# Onsager's bound, improved by the squares of the random-phase approximation: 6 electrons in 5 orbitals of piperidine with its C5–H15 bond stretched to 1.25 Å

Piperidine (C₅H₁₁N, SMILES C1CCNCC1, with its heavy atoms numbered from the left), with its C5–H15 bond stretched from 1.09 to 1.25 Å. Bond lengths in Å: C5–C6 1.53. We keep 6 electrons in 5 localized RHF/6-31G orbitals, and freeze the other 42. Filled in the mean field: 1 = σ(C5–C6), 2 = σ(C5–H15), 3 = sp(N). Empty: 4 = σ*(C5–H15), 5 = σ*(C5–C6). The exchange integrals (pq|pq) listed below are rounded up, to keep the repulsion positive.

H = Σ h_pq E_pq + ½ Σ (pq|rs) (E_pq E_rs − δ_qr E_ps), where E_pq = a†_p↑ a_q↑ + a†_p↓ a_q↓. It is defined by these rounded integrals, in millihartree, with h_pq = h_qp and (pq|rs) = (qp|rs) = (rs|pq). Any others are zero.
h11 = −2655, h22 = −2502, h33 = −2183, h44 = −1852, h55 = −1747, h12 = −131, h13 = 73, h14 = −33, h15 = −243, h23 = −30, h24 = −253, h25 = −30, h34 = −2, h35 = 14, h45 = −11
(11|11) = 687, (11|22) = 387, (11|33) = 250, (11|44) = 403, (11|55) = 622, (22|22) = 630, (22|33) = 263, (22|44) = 597, (22|55) = 390, (33|33) = 714, (33|44) = 267, (33|55) = 261, (44|44) = 610, (44|55) = 409, (55|55) = 612
(12|12) = 17, (13|13) = 3, (14|14) = 20, (15|15) = 153, (23|23) = 2, (24|24) = 161, (25|25) = 19, (34|34) = 4, (35|35) = 10, (45|45) = 22
(11|12) = 15, (11|13) = 5, (11|14) = −1, (11|15) = 4, (11|23) = 2, (11|24) = 100, (11|25) = 29, (11|34) = 7, (11|35) = −29, (11|45) = 8, (22|12) = 24, (22|13) = −6, (22|14) = 28, (22|15) = 87, (22|23) = −7, (22|24) = −3, (22|25) = 4, (22|34) = 12, (22|35) = −10, (22|45) = 11, (33|12) = −4, (33|13) = −7, (33|14) = −7, (33|15) = 39, (33|23) = 5, (33|24) = 35, (33|25) = −10, (33|34) = −28, (33|35) = 50, (33|45) = −16, (44|12) = 17, (44|13) = −7, (44|14) = 21, (44|15) = 99, (44|23) = −6, (44|34) = 13, (44|35) = −10, (44|45) = 4, (55|12) = 10, (55|13) = 4, (55|14) = −3, (55|15) = 3, (55|23) = 2, (55|24) = 105, (55|25) = 21, (55|34) = 6, (55|35) = −28, (55|45) = 1
(12|13) = 1, (12|14) = 16, (12|15) = 11, (12|23) = −1, (12|24) = 10, (12|25) = 14, (12|34) = −1, (12|45) = 15, (13|14) = 1, (13|15) = −13, (13|23) = −1, (13|24) = −3, (13|25) = 2, (13|45) = 2, (14|15) = 6, (14|23) = −2, (14|24) = −4, (14|25) = 13, (14|34) = −1, (14|35) = 1, (14|45) = 18, (15|23) = 2, (15|24) = 44, (15|25) = −5, (15|34) = 2, (15|35) = 6, (15|45) = −7, (23|24) = 7, (23|25) = −1, (23|45) = −2, (24|25) = 6, (24|34) = −4, (24|35) = −4, (24|45) = −8, (25|34) = −1, (25|35) = −1, (25|45) = 17, (34|35) = −4

Proved bounds are rounded outwards, the gaps between them come from the printed numbers, and a number after “at most” is rounded up. Means, estimates and other approximate numbers below are rounded one at a time, so a list of them can miss its exact total in the last digit, and one that shows as zero may just be small. The bounds and gains that are used to compare choices come from unrounded coefficients, so a proof with rounded ones can differ from them. Choices that are combined are tuned again together, so their gains do not simply add.

The aim is to bound the lowest energy E of 6 electrons from below, by writing H as nonnegative operators plus a one-electron operator. Write E12 for E_pq with p = 1 and q = 2, n1 = E11, T12 = E12 + E21 and |A|² = A†A.

## The repulsion as a sum of squares

Measure the densities from their mean-field values: δn1 = n1 − 2, δn2 = n2 − 2, δn3 = n3 − 2, δn4 = n4 and δn5 = n5. Let X_pq be δn_p for p = q and T_pq for p < q, and W = ½ Σ (pq|rs) X_pq X_rs, summed over p ≤ q and r ≤ s. Then H − W = Σ h_pq E_pq + J − S. Here J is the mean field's Hartree potential less its Hartree energy, and S = ½ Σ (pr|rq) E_pq is the self-interaction:
J = −7662 + 2648 n1 + 2560 n2 + 2454 n3 + 2534 n4 + 2546 n5 + 70 T12 − 16 T13 + 40 T14 + 260 T15 + 264 T24 + 46 T25 − 18 T34 + 22 T35 + 6 T45
S = 440 n1 + 414.5 n2 + 366.5 n3 + 408.5 n4 + 408 n5 + 14.5 T12 + T13 + 11.5 T14 + 19.5 T15 − 3 T23 + 15 T24 + 14 T25 − 3.5 T34 + 4 T35 + 6.5 T45

Completing the square in each X in turn (a Cholesky factorization) writes W as a sum of squares of Hermitian operators, whose weights are all positive: δn1 344, δn2 206, δn3 293, δn4 21, δn5 21, T12 7.4, T13 1.3, T14 2.0, T15 32, T23 0.58, T24 39, T25 2.2, T34 0.63, T35 0.40, T45 0.59. Dropping W, as Onsager did, leaves
H ≥ −7662 − 447 n1 − 356.5 n2 − 95.5 n3 + 273.5 n4 + 391 n5 − 75.5 T12 + 56 T13 − 4.5 T14 − 2.5 T15 − 27 T23 − 4 T24 + 2 T25 − 16.5 T34 + 32 T35 − 11.5 T45
A one-electron operator is least when the lowest eigenvectors of its matrix are filled with two electrons each. Its eigenvalues, rounded down, are −493.1, −325, −83.9, 272.9 and 394.4, so E ≥ −7662 − 2·493.1 − 2·325 − 2·83.9 = −9466. Here and below, weights and slacks are shown rounded, but the weights' signs and the bounds on the eigenvalues were checked in exact arithmetic.

## A trial state

H is small enough to diagonalize numerically, so we use the ground state and its energy to choose a short trial state, allowing up to seven configurations and 26 determinants in all. For an upper bound, mix these configurations, where |↑↓220⟩ means a†_1↑ a†_2↓ a†_3↑ a†_3↓ a†_4↑ a†_4↓ acting on the vacuum, and so on:
φ1 = |22200⟩
φ2 = |20220⟩
φ3 = |02202⟩
φ4 = |↑↑2↓↓⟩ − 2|↑↓2↑↓⟩ + |↑↓2↓↑⟩ + |↓↑2↑↓⟩ − 2|↓↑2↓↑⟩ + |↓↓2↑↑⟩
φ5 = |00222⟩
φ6 = |↑↓220⟩ − |↓↑220⟩
φ7 = |02220⟩
The determinant |22200⟩ has the energy −2·2655 − 2·2502 − 2·2183 + 687 + 630 + 714 + 4·387 + 4·250 + 4·263 − 2·17 − 2·3 − 2·2 = −9093. By the Slater–Condon rules, the lower triangle of ⟨φi|H + 9093|φj⟩ is
φ1: 0
φ2: 161, 1350
φ3: 153, 0, 1779
φ4: 264, 174, 174, 20322
φ5: 0, 153, 161, 264, 3141
φ6: 8, −170, 0, 132, −10, 2988
φ7: 20, 17, 22, −90, 19, −152, 2147
Take ψ = 100 φ1 − 12 φ2 − 8 φ3 − φ4 + φ5 − φ6 − φ7. Then ⟨ψ|H + 9093|ψ⟩ = −356120 and ⟨ψ|ψ⟩ = 10224, so E ≤ −9093 − 356120/10224 ≤ −9127.8.

## Where the slack is

Dropping W treats every X as if it could stay at zero. But in |22200⟩ a transition density T_ia, from an orbital i to an emptier orbital a, has ⟨T_ia²⟩ = n_i − n_a, so the loss should be near ½ Σ (n_i − n_a)(ia|ia) = 20 + 153 + 161 + 19 + 4 + 10 = 367. The bounds are in fact about 338.2 apart, of which ⟨W⟩ in ψ is 301.9, and 36.3 is the one-electron operator's mean in ψ above its minimum.

## Squares that nearly vanish on the ground state

The de-excitation E_ia gives zero on the mean-field state, so a square built around it wastes little. With a little T_ia added, w E_ia + c T_ia = (w + c) E_ia + c E_ai has the form of an annihilation operator of the random-phase approximation. For any C = Σ c_pq X_pq and w > 0,
|w E_ia + C|²/w = w E_ai E_ia + ½ (T_ia C + C T_ia) + C²/w + ½ [E_ai − E_ia, C].
The two middle terms come out of W. The commutator is a one-electron operator, by [E_pq, E_rs] = δ_qr E_ps − δ_ps E_rq. The first term has to be paid for by the gap between the two orbitals' levels, which are the coefficients of n_i and n_a in the bound on H above. The operator E_ai E_ia is at most 2, and vanishes if a is empty or i is full, so for any split w = u + v with u, v ≥ 0,
2u (2 − n_i) + 2v n_a − w E_ai E_ia ≥ 0.
Subtracting this from H raises level i by 2u and lowers level a by 2v. For an estimate take C = c T_ia alone. It uses up the term ½ K T_ia² of W, where K = (ia|ia), when c + c²/w = K/2, and its commutator c (n_a − n_i) then gains c for each electron that i has more than a. The levels meet when 2w + 2c reaches their gap Δ, which gives c = KΔ/(2K + 2Δ).

| excitation i → a | K | Δ | c | w | estimated gain |
| --- | --- | --- | --- | --- | --- |
| 1 → 4 | 20 | 720.5 | 9.7 | 351 | 19 |
| 1 → 5 | 153 | 838 | 64.7 | 354 | 129 |
| 2 → 4 | 161 | 630 | 64 | 251 | 128 |
| 2 → 5 | 19 | 747.5 | 9.3 | 364 | 19 |
| 3 → 4 | 4 | 369 | 2 | 183 | 4 |
| 3 → 5 | 10 | 486.5 | 5 | 238 | 10 |

Excitations that share an orbital have to share its distance from the Fermi level, so begin with the best set that share none, leaving out any that gains under a tenth as much as the largest. That is 1 → 5 and 2 → 4, for an estimated gain of 257. Once T_ia² is used up, W can stay positive only if its other terms with T_ia go too. So each further X_pq enters C with about (ia|pq)/(1 + 2c/w), less whatever any other squares already take of that coupling. Since all the levels have to fit around one Fermi level, we take w and its split into u and v from a numerical optimization of every coefficient, and then tune them to suit this rule for C.

For 1 → 5 take u = 210 and v = 39:
840 − 420 n1 + 78 n5 − 249 E51E15 ≥ 0
|249 E15 + C15|²/249 ≥ 0, with C15 = 60.4 T15 − 3 δn1 + 59 δn2 + 25 δn3 + 67 δn4 − 4 δn5 + 7 T12 − 9 T13 + 4 T14 + T23 + 15.3 T24 − 4 T25 + 2 T34 + 4 T35 − 4 T45
½ [E51 − E15, C15] = −60.4 n1 + 60.4 n5 + 2 T12 − 2 T13 + 2 T14 + 0.5 T15 + 3.5 T25 − 4.5 T35 + 2 T45

For 2 → 4 take u = 220 and v = 0:
880 − 440 n2 − 220 E42E24 ≥ 0
|220 E24 + C24|²/220 ≥ 0, with C24 = 61.8 T24 + 64 δn1 − 7 δn2 + 20 δn3 − 5 δn4 + 67 δn5 + 6 T12 − T13 − 3 T14 + 13.5 T15 + 4 T23 + 4 T25 − 3 T34 − 3 T35 − 5 T45
½ [E42 − E24, C24] = −61.8 n2 + 61.8 n4 + 1.5 T12 + 3 T14 + 1.5 T23 − T24 + 2.5 T25 + 2 T34 + 2 T45

Subtract all these nonnegative operators from H. An exact Cholesky factorization confirms that what remains of W is still a sum of squares. Its terms in the T_ia² are roughly
9.9 T14² + 0.62 T15² + 0.40 T24² + 9.4 T25² + 1.9 T34² + 4.9 T35²
Dropping it leaves
H ≥ −9382 + 33.4 n1 + 145.3 n2 − 95.5 n3 + 211.7 n4 + 252.6 n5 − 79 T12 + 58 T13 − 9.5 T14 − 3 T15 − 28.5 T23 − 3 T24 − 4 T25 − 18.5 T34 + 36.5 T35 − 15.5 T45
Its eigenvalues, rounded down, are −121.6, 4.1, 193.9, 207.5 and 263.4, so E ≥ −9382 − 2·121.6 + 2·4.1 + 2·193.9 = −9229.2.

The lower bound is at most 101.4 below the upper bound. Evaluating each nonnegative part in ψ shows where that slack lies.

| part | slack |
| --- | --- |
| the bound on E51E15 | 3.5 |
| the square for 1 → 5 | 10.6 |
| the bound on E42E24 | 6.4 |
| the square for 2 → 4 | 7.4 |
| what remains of W | 55.2 |
| the one-electron part | 18.3 |

## What to add next

- A square for another excitation takes its exchange integral out of W, but competes for the same gaps.
- The bound on E_ai E_ia is loose when both electrons have moved from i to a. Squares of pair operators can put that slack to use. A plain square leaves a loss of K − 2c = K²/(K + Δ), which is roughly twice the pair's true correlation energy, so they should win back about half of that.
- Any sum q of the δn is an integer, so q(q + 1) ≥ 0 and q(q − 1) ≥ 0. Subtracting a multiple of the first spends some of W to lower those orbitals' levels, and of the second to raise them, which can leave more room for u and v.
- A leftover term in T_ia lets the one-electron part mix i and a without paying any repulsion. Centring the squares on another density adds that density's potential, which can cancel the term.

With every coefficient optimized numerically, the inequalities used so far would give about −9226.7. The table has a selection of candidates. The last column is how much each candidate would add to that, optimized in the same way (computed, not proved).

| candidate | evidence | gain |
| --- | --- | --- |
| a square for 1 → 4 | what remains of W's T14² term is 19 in ψ, and level 4 is now 178 above level 1 | 13.5 |
| a square for 2 → 5 | what remains of W's T25² term is 18 in ψ, and level 5 is now 107 above level 2 | 10.4 |
| a square for 3 → 4 | what remains of W's T34² term is 4 in ψ, and level 4 is now 307 above level 3 | 6.5 |
| a square for 3 → 5 | what remains of W's T35² term is 10 in ψ, and level 5 is now 348 above level 3 | 15.7 |
| pair squares for 1 → 5 | ½ K²/(K + Δ) ≈ 11.8 | 10.9 |
| pair squares for 2 → 4 | ½ K²/(K + Δ) ≈ 16.4 | 12.0 |
| a downward shift of levels 2 and 4 | now at 145 and 212 | 0.0 |
| an upward shift of levels 2 and 4 | now at 145 and 212 | 1.4 |
| new centres | T35 has the coefficient 37, and level 5 is now 348 above level 3 | 5.7 |

Go through the best candidates in order of gain, keeping each that still adds enough to those already kept, up to three now and two more in a second and last round. What counts as enough is set afresh in each round, from its best gain and the distance to the upper bound. Take a square for 3 → 5, a square for 1 → 4 and pair squares for 2 → 4, for a bound of about −9183.5.

After that the others would add: a square for 2 → 5, 11.9; a square for 3 → 4, 5.5; pair squares for 1 → 5, 10.9; a downward shift of levels 2 and 4, 0.0; an upward shift of levels 2 and 4, 0.9; new centres, 2.7.

Take a square for 2 → 5 and pair squares for 1 → 5 as well, for a bound of about −9160.0.

## The improved proof

Start again from Onsager's form of H, with new weights and with operators D in place of the C. The weights are found as before, and the D follow the same rule as the C. With that rule and the rounding, the proof can fall short of the optimized bound.

With the pair operator P_p = a_p↓ a_p↑, the bound on E_ai E_ia still holds after subtracting 2u |P_i†|² + 2v |P_a|². Put in their place 2u |P_i† + t P_a†|² + 2v |P_a + t P_i|², which nearly vanish if −t is near the amplitude for moving the pair from i to a. Since 2 (P_a†P_i + P_i†P_a) = T_ia² − 2 E_ai E_ia + n_a − n_i, 2|P_i|² ≤ n_i and 2|P_a†|² ≤ 2 − n_a, that gives
2u (2 − n_i) + 2v n_a + ½ s (T_ia² + n_a − n_i) + u t² (2 − n_a) + v t² n_i − w E_ai E_ia ≥ 0,
where s = 2 (u + v) t and w = u + v + s. We round u t² and v t² up.

For 1 → 5 take u = 170, v = 28 and s = 55, so that t ≈ 0.14:
686.6 − 366.9 n1 + 80.2 n5 + 27.5 T15² − 253 E51E15 ≥ 0
|253 E15 + D15|²/253 ≥ 0, with D15 = 41.1 T15 − 3.3 δn1 + 66.3 δn2 + 26.1 δn3 + 75.3 δn4 − 4.6 δn5 + 7.6 T12 − 9.7 T13 + 4.2 T14 + T23 + 16.7 T24 − 3.8 T25 + 1.9 T34 + 4.4 T35 − 4.8 T45
½ [E51 − E15, D15] = −41.1 n1 + 41.1 n5 + 1.9 T12 − 2.2 T13 + 2.4 T14 + 0.65 T15 + 3.8 T25 − 4.85 T35 + 2.1 T45

For 2 → 4 take u = 190, v = 0 and s = 56, so that t ≈ 0.15:
768.4 − 408 n2 + 23.8 n4 + 28 T24² − 246 E42E24 ≥ 0
|246 E24 + D24|²/246 ≥ 0, with D24 = 43.6 T24 + 73.3 δn1 − 8.5 δn2 + 24 δn3 − 7.2 δn4 + 77.2 δn5 + 6.6 T12 − 1.3 T13 − 3 T14 + 16.2 T15 + 5.1 T23 + 4.3 T25 − 3.2 T34 − 3.1 T35 − 5.5 T45
½ [E42 − E24, D24] = −43.6 n2 + 43.6 n4 + 1.5 T12 + 3.3 T14 + 1.6 T23 − 0.65 T24 + 2.75 T25 + 2.55 T34 + 2.15 T45

For 3 → 5 take u = 23 and v = 0:
92 − 46 n3 − 23 E53E35 ≥ 0
|23 E35 + D35|²/23 ≥ 0, with D35 = 4.1 T35 − 19.6 δn1 − 9.5 δn2 + 36.5 δn3 − 9.6 δn4 − 18.8 δn5 − 0.1 T12 + 0.2 T13 + 0.2 T14 + 0.4 T15 + 0.1 T23 − 0.3 T24 − 0.3 T25 − 3 T34
½ [E53 − E35, D35] = −4.1 n3 + 4.1 n5 − 0.2 T13 + 0.1 T15 + 0.15 T23 + 0.05 T25 + 27.65 T35 − 1.5 T45

For 1 → 4 take u = 41 and v = 0:
164 − 82 n1 − 41 E41E14 ≥ 0
|41 E14 + D14|²/41 ≥ 0, with D14 = 7.8 T14 − 2.5 δn1 + 18.5 δn2 − 4.8 δn3 + 13.5 δn4 − 2.8 δn5 + 10 T12 + 0.7 T13 + 0.7 T15 − 1.3 T23 − 0.5 T24 + 5.4 T25 − 0.7 T34 + 0.4 T35 + 11.2 T45
½ [E41 − E14, D14] = −7.8 n1 + 7.8 n4 + 0.25 T12 + 0.35 T13 − 8 T14 − 5.6 T15 + 5 T24 + 0.35 T34 + 0.35 T45

For 2 → 5 take u = 0 and v = 30:
60 n5 − 30 E52E25 ≥ 0
|30 E25 + D25|²/30 ≥ 0, with D25 = 6.9 T25 + 18.1 δn1 + 0.8 δn2 − 5.4 δn3 − 0.9 δn4 + 12.6 δn5 + 7.7 T12 + 1.1 T13 + 3.9 T14 − 0.5 T15 − 0.6 T23 + 0.5 T24 − 0.5 T34 − 0.3 T35 + 9.6 T45
½ [E52 − E25, D25] = −6.9 n2 + 6.9 n5 + 0.25 T12 + 3.85 T15 + 0.15 T23 − 4.8 T24 − 5.9 T25 − 0.3 T35 + 0.25 T45

Subtract all these nonnegative operators from H. An exact Cholesky factorization confirms that what remains of W is still a sum of squares. Its terms in the T_ia² are roughly
0.10 T14² + 0.13 T15² + 0.052 T24² + 0.17 T25² + 1.5 T34² + 0.047 T35²
Dropping it leaves
H ≥ −9373 + 50.8 n1 + 102 n2 − 45.4 n3 + 198.3 n4 + 198.7 n5 − 79.4 T12 + 58.05 T13 − 2.2 T14 − 1.5 T15 − 28.9 T23 − 3.55 T24 + 1.3 T25 − 19.4 T34 + 9.5 T35 − 14.85 T45
Its eigenvalues, rounded down, are −74.4, 4.7, 174.4, 184.3 and 215.1, so E ≥ −9373 − 2·74.4 + 2·4.7 + 2·174.4 = −9163.6.

The lower bound is at most 35.8 below the upper bound. Evaluating each nonnegative part in ψ shows where that slack lies.

| part | slack |
| --- | --- |
| the bound on E51E15 | 1.8 |
| the square for 1 → 5 | 3.1 |
| the bound on E42E24 | 0.6 |
| the square for 2 → 4 | 1.3 |
| the bound on E53E35 | 0.0 |
| the square for 3 → 5 | 2.3 |
| the bound on E41E14 | 1.1 |
| the square for 1 → 4 | 4.2 |
| the bound on E52E25 | 0.8 |
| the square for 2 → 5 | 4.3 |
| what remains of W | 6.3 |
| the one-electron part | 10.0 |

## Result

So −9163.6 ≤ E ≤ −9127.8 is proved for this Hamiltonian. The window is 35.8 millihartree wide, against the 34.8 by which the upper bound lies below the mean-field determinant. Diagonalizing in floating point gives E ≈ −9128.7, which isn't part of the proof.

# The same method for 6 electrons in 5 orbitals of piperidine with its C5–H15 bond stretched to 2.40 Å

Piperidine (C₅H₁₁N, SMILES C1CCNCC1, with its heavy atoms numbered from the left), with its C5–H15 bond stretched from 1.09 to 2.40 Å. Bond lengths in Å: C5–C6 1.53. We keep 6 electrons in 5 localized RHF/6-31G orbitals, and freeze the other 42. Filled in the mean field: 1 = σ(C5–C6), 2 = σ(C5–H15), 3 = sp(N). Empty: 4 = σ*(C5–H15), 5 = σ*(C5–C6). The exchange integrals (pq|pq) listed below are rounded up, to keep the repulsion positive.

H = Σ h_pq E_pq + ½ Σ (pq|rs) (E_pq E_rs − δ_qr E_ps), where E_pq = a†_p↑ a_q↑ + a†_p↓ a_q↓. It is defined by these rounded integrals, in millihartree, with h_pq = h_qp and (pq|rs) = (qp|rs) = (rs|pq). Any others are zero.
h11 = −2524, h22 = −1734, h33 = −2107, h44 = −1812, h55 = −1578, h12 = −30, h13 = 61, h14 = −6, h15 = −186, h23 = −63, h24 = −306, h25 = −39, h34 = 4, h35 = 8, h45 = −32
(11|11) = 690, (11|22) = 292, (11|33) = 253, (11|44) = 387, (11|55) = 623, (22|22) = 420, (22|33) = 215, (22|44) = 408, (22|55) = 283, (33|33) = 704, (33|44) = 272, (33|55) = 255, (44|44) = 469, (44|55) = 377, (55|55) = 612
(12|12) = 15, (13|13) = 3, (14|14) = 25, (15|15) = 153, (23|23) = 3, (24|24) = 153, (25|25) = 13, (34|34) = 17, (35|35) = 7, (45|45) = 24
(11|12) = −10, (11|13) = 4, (11|14) = −12, (11|15) = 19, (11|23) = 16, (11|24) = 124, (11|25) = 36, (11|34) = 21, (11|35) = −24, (11|45) = −12, (22|12) = 19, (22|13) = −1, (22|14) = 18, (22|15) = 49, (22|23) = −3, (22|24) = −38, (22|25) = −9, (22|34) = 23, (22|35) = −3, (22|45) = 17, (33|13) = −7, (33|14) = −6, (33|15) = 38, (33|23) = 3, (33|24) = 57, (33|25) = −3, (33|34) = −69, (33|35) = 39, (33|45) = −22, (44|12) = 16, (44|13) = −4, (44|14) = 11, (44|15) = 87, (44|23) = 7, (44|24) = 42, (44|25) = −3, (44|34) = 24, (44|35) = −6, (44|45) = 1, (55|12) = −11, (55|13) = 4, (55|14) = −9, (55|15) = −4, (55|23) = 15, (55|24) = 118, (55|25) = 33, (55|34) = 19, (55|35) = −24, (55|45) = −14
(12|13) = 1, (12|14) = 17, (12|15) = 19, (12|24) = 6, (12|25) = 6, (12|35) = 3, (12|45) = 14, (13|14) = 4, (13|15) = −9, (13|23) = −1, (13|24) = −2, (13|25) = 3, (13|45) = 4, (14|15) = 5, (14|23) = −1, (14|24) = 2, (14|25) = 10, (14|35) = 3, (14|45) = 21, (15|23) = 7, (15|24) = 44, (15|25) = −9, (15|34) = 7, (15|35) = 5, (15|45) = −5, (23|24) = 19, (23|25) = 1, (23|34) = 1, (23|35) = −1, (23|45) = −3, (24|25) = 18, (24|35) = −5, (24|45) = −16, (25|34) = −1, (25|35) = −1, (25|45) = 10, (34|35) = −8, (34|45) = 1, (35|45) = 3

The aim is to bound the lowest energy E of 6 electrons from below, by writing H as nonnegative operators plus a one-electron operator.

## The repulsion as a sum of squares

Measure the densities from their mean-field values: δn1 = n1 − 2, δn2 = n2 − 2, δn3 = n3 − 2, δn4 = n4 and δn5 = n5. Then H − W = Σ h_pq E_pq + J − S.
J = −6668 + 2470 n1 + 1854 n2 + 2344 n3 + 2134 n4 + 2322 n5 + 18 T12 − 8 T13 + 212 T15 + 32 T23 + 286 T24 + 48 T25 − 50 T34 + 24 T35 − 34 T45
S = 443 n1 + 302 n2 + 367 n3 + 344 n4 + 404.5 n5 + 0.5 T12 + T13 + 21 T15 + 16 T24 + 13 T25 − 9.5 T34 + 4 T35 + T45

Completing the square in each X in turn (a Cholesky factorization) writes W as a sum of squares of Hermitian operators, whose weights are all positive: δn1 345, δn2 148, δn3 286, δn4 24, δn5 23, T12 6.2, T13 1.2, T14 1.3, T15 28, T23 0.61, T24 5.0, T25 0.53, T34 1.0, T35 0.36, T45 0.37. Dropping W, as Onsager did, leaves
H ≥ −6668 − 497 n1 − 182 n2 − 130 n3 − 22 n4 + 339.5 n5 − 12.5 T12 + 52 T13 − 6 T14 + 5 T15 − 31 T23 − 36 T24 − 4 T25 − 36.5 T34 + 28 T35 − 67 T45
Its eigenvalues, rounded down, are −504.5, −208.8, −112.3, −20.2 and 354, so E ≥ −6668 − 2·504.5 − 2·208.8 − 2·112.3 = −8319.2.

## A trial state

H is small enough to diagonalize numerically, so we use the ground state and its energy to choose a short trial state, allowing up to seven configurations and 26 determinants in all. For an upper bound, mix these configurations, where |202↑↓⟩ means a†_1↑ a†_1↓ a†_3↑ a†_3↓ a†_4↑ a†_5↓ acting on the vacuum, and so on:
φ1 = |22200⟩
φ2 = |20220⟩
φ3 = |02202⟩
φ4 = |202↑↓⟩ − |202↓↑⟩
φ5 = |2↑2↓0⟩ − |2↓2↑0⟩
φ6 = |↑↑2↓↓⟩ − 2|↑↓2↑↓⟩ + |↑↓2↓↑⟩ + |↓↑2↑↓⟩ − 2|↓↑2↓↑⟩ + |↓↓2↑↑⟩
φ7 = |00222⟩
The determinant |22200⟩ has the energy −2·2524 − 2·1734 − 2·2107 + 690 + 420 + 704 + 4·292 + 4·253 + 4·215 − 2·15 − 2·3 − 2·3 = −7918. By the Slater–Condon rules, the lower triangle of ⟨φi|H + 7918|φj⟩ is
φ1: 0
φ2: 153, 453
φ3: 153, 0, 1782
φ4: 36, −192, 0, 1878
φ5: 0, 160, 0, −20, 686
φ6: 264, 180, 180, 150, 234, 14694
φ7: 0, 153, 153, −10, 0, 264, 2229
Take ψ = 200 φ1 − 67 φ2 − 17 φ3 − 10 φ4 + 14 φ5 − 3 φ6 + 6 φ7. Then ⟨ψ|H + 7918|ψ⟩ = −3152643 and ⟨ψ|ψ⟩ = 45514, so E ≤ −7918 − 3152643/45514 ≤ −7987.2.

## Where the slack is

Dropping W treats every X as if it could stay at zero. But in |22200⟩ a transition density T_ia, from an orbital i to an emptier orbital a, has ⟨T_ia²⟩ = n_i − n_a, so the loss should be near ½ Σ (n_i − n_a)(ia|ia) = 25 + 153 + 153 + 13 + 17 + 7 = 368. The bounds are in fact about 332.0 apart, of which ⟨W⟩ in ψ is 258.0, and 74.0 is the one-electron operator's mean in ψ above its minimum.

## Squares that nearly vanish on the ground state

| excitation i → a | K | Δ | c | w | estimated gain |
| --- | --- | --- | --- | --- | --- |
| 1 → 4 | 25 | 475 | 12 | 226 | 24 |
| 1 → 5 | 153 | 836.5 | 64.7 | 354 | 129 |
| 2 → 4 | 153 | 160 | 39 | 41 | 78 |
| 2 → 5 | 13 | 521.5 | 6.3 | 254 | 13 |
| 3 → 4 | 17 | 108 | 7.3 | 47 | 15 |
| 3 → 5 | 7 | 469.5 | 3.4 | 231 | 7 |

Excitations that share an orbital have to share its distance from the Fermi level, so begin with the best set that share none, leaving out any that gains under a tenth as much as the largest. That is 1 → 5 and 2 → 4, for an estimated gain of 207. Once T_ia² is used up, W can stay positive only if its other terms with T_ia go too. So each further X_pq enters C with about (ia|pq)/(1 + 2c/w), less whatever any other squares already take of that coupling.

For 1 → 5 take u = 140 and v = 55:
560 − 280 n1 + 110 n5 − 195 E51E15 ≥ 0
|195 E15 + C15|²/195 ≥ 0, with C15 = 58.5 T15 + 7 δn1 + 32.4 δn2 + 21.6 δn3 + 53.1 δn4 − 7.3 δn5 + 11.7 T12 − 5.6 T13 + 3.1 T14 + 3.6 T23 + 21 T24 − 6.4 T25 + 4.4 T34 + 3.4 T35 − 2.5 T45
½ [E51 − E15, C15] = −58.5 n1 + 58.5 n5 + 3.2 T12 − 1.7 T13 + 1.25 T14 + 7.15 T15 + 5.85 T25 − 2.8 T35 + 1.55 T45

For 2 → 4 take u = 29 and v = 0:
116 − 58 n2 − 29 E42E24 ≥ 0
|29 E24 + C24|²/29 ≥ 0, with C24 = 34.1 T24 + 36.5 δn1 − 13.4 δn2 + 15.6 δn3 + 9.1 δn4 + 35.7 δn5 + T12 − 0.2 T13 + 0.4 T14 + 3.1 T15 + 5.4 T23 + 5.8 T25 − 0.3 T34 − 1.7 T35 − 4.6 T45
½ [E42 − E24, C24] = −34.1 n2 + 34.1 n4 − 0.2 T12 + 0.5 T14 + 0.15 T23 − 11.25 T24 + 2.3 T25 + 2.7 T34 + 2.9 T45

Subtract all these nonnegative operators from H. An exact Cholesky factorization confirms that what remains of W is still a sum of squares. Its terms in the T_ia² are roughly
12 T14² + 0.12 T15² + 0.042 T24² + 5.1 T25² + 8.4 T34² + 3.3 T35²
Dropping it leaves
H ≥ −7344 − 158.5 n1 − 89.9 n2 − 130 n3 − 56.1 n4 + 171 n5 − 15.5 T12 + 53.7 T13 − 7.75 T14 − 2.15 T15 − 31.15 T23 − 24.75 T24 − 12.15 T25 − 39.2 T34 + 30.8 T35 − 71.45 T45
Its eigenvalues, rounded down, are −203.8, −144.4, −57.9, −54.7 and 197, so E ≥ −7344 − 2·203.8 − 2·144.4 − 2·57.9 = −8156.2.

The lower bound is at most 169.0 below the upper bound.

| part | slack |
| --- | --- |
| the bound on E51E15 | 3.5 |
| the square for 1 → 5 | 15.5 |
| the bound on E42E24 | 6.2 |
| the square for 2 → 4 | 18.8 |
| what remains of W | 63.6 |
| the one-electron part | 61.3 |
| rounding of the total and of the rows above | 0.1 |

## What to add next

With every coefficient optimized numerically, the inequalities used so far would give about −8154.0. The table has a selection of candidates. The last column is how much each candidate would add to that, optimized in the same way (computed, not proved).

| candidate | evidence | gain |
| --- | --- | --- |
| a square for 1 → 4 | what remains of W's T14² term is 22 in ψ, and level 4 is now 102 above level 1 | 7.9 |
| a square for 2 → 5 | what remains of W's T25² term is 9 in ψ, and level 5 is now 261 above level 2 | 12.1 |
| a square for 3 → 4 | what remains of W's T34² term is 15 in ψ, and level 4 is now 74 above level 3 | 15.8 |
| a square for 3 → 5 | what remains of W's T35² term is 7 in ψ, and level 5 is now 301 above level 3 | 7.7 |
| pair squares for 1 → 5 | ½ K²/(K + Δ) ≈ 11.8 | 12.0 |
| pair squares for 2 → 4 | ½ K²/(K + Δ) ≈ 37.4 | 12.3 |
| a downward shift of levels 2 and 4 | now at −90 and −56 | 0.0 |
| an upward shift of levels 2 and 4 | now at −90 and −56 | 2.1 |
| new centres | T34 has the coefficient −39, and level 4 is now 74 above level 3 | 41.1 |

Take new centres, a square for 3 → 4 and pair squares for 2 → 4, for a bound of about −8086.9.

After that the others would add: a square for 1 → 4, 10.3; a square for 2 → 5, 5.2; a square for 3 → 5, 6.4; pair squares for 1 → 5, 12.0; a downward shift of levels 2 and 4, 0.0; an upward shift of levels 2 and 4, 1.0.

Take pair squares for 1 → 5 and a square for 1 → 4 as well, for a bound of about −8064.1.

## The improved proof

Start again from Onsager's form of H, with new weights and with operators D in place of the C.

For 1 → 5 take u = 82, v = 81 and s = 51, so that t ≈ 0.16:
332.2 − 187.5 n1 + 185.4 n5 + 25.5 T15² − 214 E51E15 ≥ 0
|214 E15 + D15|²/214 ≥ 0, with D15 = 42.1 T15 + 6.3 δn1 + 37.3 δn2 + 25.5 δn3 + 60.3 δn4 − 10 δn5 + 13.3 T12 − 6.5 T13 + 3.1 T14 + 4 T23 + 22.9 T24 − 7.7 T25 + 4.7 T34 + 4 T35 − 3 T45
½ [E51 − E15, D15] = −42.1 n1 + 42.1 n5 + 3.85 T12 − 2 T13 + 1.5 T14 + 8.15 T15 + 6.65 T25 − 3.25 T35 + 1.55 T45

For 2 → 4 take u = 22, v = 0 and s = 20, so that t ≈ 0.45:
97.2 − 54 n2 + 5.4 n4 + 10 T24² − 42 E42E24 ≥ 0
|42 E24 + D24|²/42 ≥ 0, with D24 = 34.9 T24 + 46.1 δn1 − 17.3 δn2 + 19.2 δn3 + 10.9 δn4 + 45.2 δn5 + 1.1 T12 − 0.2 T13 + 0.4 T14 + 4.5 T15 + 6.8 T23 + 7.3 T25 − 0.3 T34 − 2.2 T35 − 5.8 T45
½ [E42 − E24, D24] = −34.9 n2 + 34.9 n4 − 0.2 T12 + 0.55 T14 + 0.15 T23 − 14.1 T24 + 2.9 T25 + 3.4 T34 + 3.65 T45

For 3 → 4 take u = 11 and v = 0:
44 − 22 n3 − 11 E43E34 ≥ 0
|11 E34 + D34|²/11 ≥ 0, with D34 = 5.5 T34 + 10.6 δn1 + 10.5 δn2 − 34.7 δn3 + 10.7 δn4 + 10 δn5 − 0.3 T12 + 0.1 T13 + 0.2 T15 + 0.5 T23 − 0.1 T24 − 0.3 T25 − 4.1 T35 + 0.5 T45
½ [E43 − E34, D34] = −5.5 n3 + 5.5 n4 + 0.05 T14 + 0.05 T23 + 0.25 T24 − 22.7 T34 − 0.25 T35 − 2.05 T45

For 1 → 4 take u = 25 and v = 0:
100 − 50 n1 − 25 E41E14 ≥ 0
|25 E14 + D14|²/25 ≥ 0, with D14 = 9 T14 − 7.5 δn1 + 10 δn2 − 4.2 δn3 + 5.3 δn4 − 5.5 δn5 + 9.6 T12 + 2.4 T13 + 0.4 T15 − 0.7 T23 + 0.2 T24 + 5.8 T25 + 1.7 T35 + 12.2 T45
½ [E41 − E14, D14] = −9 n1 + 9 n4 − 0.1 T12 − 6.4 T14 − 6.1 T15 + 4.8 T24 + 1.2 T34 + 0.2 T45

To recentre, replace each X by X − x in the D and in what remains of W, and each E_ia in its square by E_ia − x_ia/2. These squares stay nonnegative, and the commutators don't change. The x are tuned numerically along with the weights, and x_ia tends to have the opposite sign to the leftover coefficient of T_ia:
−0.06 for δn1, −0.32 for δn2, −0.1 for δn3, 0.42 for δn4, 0.06 for δn5, 0.24 for T12, −0.08 for T13, −0.08 for T14, −0.1 for T15, 0.4 for T23, 0.02 for T24, 0.1 for T25, −0.3 for T35, 0.26 for T45
The old squares minus the new ones is linear in the X, and joins the one-electron part. It is Σ (pq|rs) x_pq (X_rs − ½ x_rs) + ½ Σ (w − 2s) x_ia (T_ia − ½ x_ia). That comes to
−62.0152 + 52.68 n1 + 15.68 n2 − 42.98 n3 + 38.6 n4 + 55 n5 + 4.3 T12 + 0.82 T13 + 5.1 T14 − 0.36 T15 + 4.2 T23 + 30.6 T24 + 8 T25 + 11.76 T34 − 7.4 T35 + 3.74 T45

Subtract all these nonnegative operators from H. An exact Cholesky factorization confirms that what remains of W is still a sum of squares. Its terms in the T_ia² are roughly
0.21 T14² + 0.13 T15² + 0.15 T24² + 3.6 T25² + 0.14 T34² + 1.7 T35²
Dropping it leaves
H ≥ −7303.4152 − 155.72 n1 − 77.42 n2 − 145.48 n3 − 38.2 n4 + 167 n5 − 11.75 T12 + 54.82 T13 + 3.4 T14 + 2.59 T15 − 27 T23 + 3.65 T24 − 5.55 T25 − 6.64 T34 + 24.1 T35 − 66.61 T45
Its eigenvalues, rounded down, are −207.1, −116.2, −58, −57.7 and 188.9, so E ≥ −7303.4152 − 2·207.1 − 2·116.2 − 2·58 = −8066.0152.

The lower bound is at most 78.9 below the upper bound.

| part | slack |
| --- | --- |
| the bound on E51E15 | 2.8 |
| the square for 1 → 5 | 6.2 |
| the bound on E42E24 | 1.0 |
| the square for 2 → 4 | 7.3 |
| the bound on E43E34 | 0.0 |
| the square for 3 → 4 | 11.3 |
| the bound on E41E14 | 0.8 |
| the square for 1 → 4 | 10.1 |
| what remains of W | 22.1 |
| the one-electron part | 17.0 |
| rounding of the total and of the rows above | 0.3 |

## Result

So, rounding outwards, −8066.1 ≤ E ≤ −7987.2 is proved for this Hamiltonian. The window is 78.9 millihartree wide, against the 69.2 by which the upper bound lies below the mean-field determinant. Diagonalizing in floating point gives E ≈ −7989.7, which isn't part of the proof.